Certifying the spin gap of indolizine in the Hubbard model

The molecule is C₈H₇N, with the SMILES c1ccn2cccc2c1. Its nine heavy atoms, numbered in that order, have one π orbital each, and the 10 bonds are 1–2–…–9, 1–9 and 4–8. The Hamiltonian is H = −t Σ hᵢⱼ + Σ εᵢnᵢ + U Σ nᵢ↑nᵢ↓, where hᵢⱼ = Σσ (c†ᵢσ cⱼσ + h.c.) hops along a bond. Here t = 1 and U = 4, so energies are in units of t. The site energy εᵢ is −3.5 on nitrogen 4, and 0 elsewhere.

For 10 π electrons in this finite lattice model, E(S) is the lowest energy with total spin S. Which spin lies lowest, and by how much?

Bounds are rounded outwards (lower ones down, upper ones up). Gaps and percentages come from the rounded numbers.

The Hückel levels are −4.272, −1.687, −1.517, −0.951, −0.329, 0.673, 1.061, 1.582 and 1.940, so 10 free electrons close a shell below a gap of 1.002. Atom by atom, the frontier orbitals are (0.36, −0.20, −0.43, 0.06, 0.50, 0.10, −0.46, −0.26, 0.32) at −0.329 and (0.46, 0.13, −0.55, 0.24, −0.28, −0.05, 0.32, −0.16, −0.44) at 0.673. The table has the first four of the five possible spins.

S | multiplets | free electrons | E(S) ≤ (Lanczos vector)
0 | 5,292 | −17.51 | −8.235
1 | 7,560 | −16.51 | −7.758
2 | 2,700 | −14.50 | −6.699
3 | 315 | −11.40 | −5.342

The trial states suggest Δ = E(1) − E(0) ≈ 0.477, but a positive lower bound on Δ needs a lower bound on E(1) above −8.235. We minimize ⟨H⟩ over moments for which ⟨A†B⟩ is a positive semidefinite matrix, and verify the dual solution in interval arithmetic. The sector enters as ⟨A†Z⟩ = 0 for Z = Σnᵢ − 10 and the total Sᶻ − S and S⁺, which annihilate a multiplet's top state. Rung 0 draws A and B from 1, cᵢσ, nᵢ, nᵢ↑nᵢ↓, cᵢ↑cᵢ↓ and the spins Sᵢ, and each later rung adds a family, all together with adjoints, spin-rotated images and i ↔ j.

rung | added | moments | seconds | E(0) ≥ | E(1) ≥ | Δ ≥ | Δ ≤
0 | – | 270 and 495 | 0.5 | −13.505 | −12.495 | −4.260 | 5.747
1 | nᵢ↓cᵢ↑ on the 9 atoms | 378 and 711 | 0.6 | −8.968 | −8.520 | −0.285 | 1.210
2 | Sᶻᵢcⱼ↑ + S⁻ᵢcⱼ↓ on the 10 bonds | 825 and 1644 | 4.2 | −8.555 | −8.062 | 0.173 | 0.797
3 | c†ᵢσ cⱼσ′ and cᵢσ cⱼσ′ on the 10 bonds | 1297 and 2907 | 19 | −8.518 | −8.039 | 0.196 | 0.760
4 | c†ⱼ↓cᵢ↑cᵢ↓ on the 10 bonds | 1948 and 4261 | 39 | −8.488 | −7.998 | 0.237 | 0.730

Rung 2 is the first to prove Δ > 0, and the last bracket is 103% as wide as the expected gap. For the other spins, rung 1 without the condition on S⁺ gives E(S) ≥ −7.393 for all S ≥ 2. So the ground state is a singlet, and these bounds put every other spin at least 0.237 higher. The differences of each rung's two lower bounds, 0.448, 0.493, 0.479 and 0.490 from rung 1 on, are only estimates. At rung 2, a rotation-invariant mixture with only ⟨S²⟩ ≥ 2 has 825 moments and gives E(1) ≥ −8.565, a loss of 0.503. Keeping Sᶻ = 1 but dropping the condition on S⁺ gives −8.065, a loss of 0.003.

Some uncertified moments at rung 4, beside the trial states', are:

moment | S = 0, optimum | S = 0, trial | S = 1, optimum | S = 1, trial
⟨Sᶻ₁⟩ | 0.000 | 0.000 | 0.147 | 0.185
⟨Sᶻ₂⟩ | 0.000 | 0.000 | 0.029 | −0.033
⟨Sᶻ₃⟩ | 0.000 | 0.000 | 0.266 | 0.323
⟨Sᶻ₄⟩ | 0.000 | 0.000 | 0.031 | 0.030
⟨Sᶻ₅⟩ | 0.000 | 0.000 | 0.190 | 0.191
⟨Sᶻ₆⟩ | 0.000 | 0.000 | −0.014 | −0.072
⟨Sᶻ₇⟩ | 0.000 | 0.000 | 0.156 | 0.209
⟨Sᶻ₈⟩ | 0.000 | 0.000 | 0.026 | −0.043
⟨h₁₂⟩ | 0.902 | 0.787 | 1.049 | 1.119
⟨h₁₉⟩ | 1.133 | 1.215 | 0.774 | 0.573
⟨h₂₃⟩ | 1.202 | 1.281 | 0.894 | 0.873
⟨h₃₄⟩ | 0.609 | 0.544 | 0.550 | 0.468
⟨h₄₅⟩ | 0.720 | 0.689 | 0.589 | 0.554
⟨h₄₈⟩ | 0.629 | 0.619 | 0.612 | 0.584
⟨h₅₆⟩ | 1.176 | 1.245 | 1.063 | 1.159
⟨h₆₇⟩ | 1.011 | 0.936 | 1.002 | 0.951
electrons per orbital at −0.951 | 1.754 | 1.757 | 1.663 | 1.686
electrons per orbital at −0.329 | 1.585 | 1.652 | 1.156 | 1.106
electrons per orbital at 0.673 | 0.377 | 0.347 | 0.773 | 0.912
electrons per orbital at 1.061 | 0.286 | 0.264 | 0.410 | 0.317